A Coulomb centre in an anisotropic trap

A particle in three dimensions has H = p₁² + p₂² + (4/9)p₃² − 1/r + 4x² + y² + z²/16, with ħ = 1 and momenta p₁, p₂, p₃ along x, y, z. Enclose its lowest energy E₀.

Bounds are rounded outwards (lower ones down, upper ones up). Gaps and percentages come from the rounded numbers as printed.

Split the coefficient of pᵢ² as sᵢ² + tᵢ². Expanding Σ‖(sᵢ∂ᵢ + κxᵢ/r)ψ‖² ≥ 0 gives Σsᵢ²pᵢ² ≥ (κ/r)Σsᵢ(1 − xᵢ²/r²) − κ², and the last sum is at least that of the two smallest sᵢ, so κ can be set to cancel the Coulomb term. The rest of each kinetic term goes to the trap, as t²p² + w²x² ≥ tw.

All of the kinetic energy: s = (1, 1, 2/3) needs κ = 1/(2/3 + 1) = 3/5, so E₀ ≥ −9/25 = −0.36.

One share for all axes: s = (3/5, 3/5, 2/5) leaves t = (4/5, 4/5, 8/15), and needs κ = 1/(2/5 + 3/5) = 1, so E₀ ≥ −1 + 8/5 + 4/5 + 2/15 = 23/15 > 1.53.

A share for each axis: s = (3/5, 3/5, 8/13) leaves t = (4/5, 4/5, 10/39), and needs κ = 1/(3/5 + 3/5) = 5/6, so E₀ ≥ −25/36 + 8/5 + 4/5 + 5/78 = 4141/2340 > 1.76.

A radial state sees the averages over the axes, (22/27)(−∇² + V) with V = 729r²/352 − 27/(22r); call the bracket's lowest level ε. The state ψ = e^(−a²r²/2) has ⟨rⁿ⁺²⟩/⟨rⁿ⟩ = (n + 3)/(2a²) and ⟨r⟩ = 2/(√π·a), and kinetic energy 3a²/2. So ⟨−∇² + V⟩ = 3a²/2 + 2187/(704a²) − 27a/(11√π), which has a minimum near a = 1.33, and a = 11/8 gives ε ≤ 363/128 + 2187/1331 − 27/(8√π) < 2.58. Hence, from the unrounded value, E₀ ≤ (22/27)ε ≤ 254363/69696 − 11/(4√π) < 2.10.

So 1.76 ≤ E₀ ≤ 2.10, a gap of 17% of the kinetic energy (2.05). Numerically (uncertified) E₀ ≈ 1.915. On the same scale the lower bounds −0.36, 1.53 and 1.76 miss it by 111%, 19% and 7.6%, and the upper by 9.0%.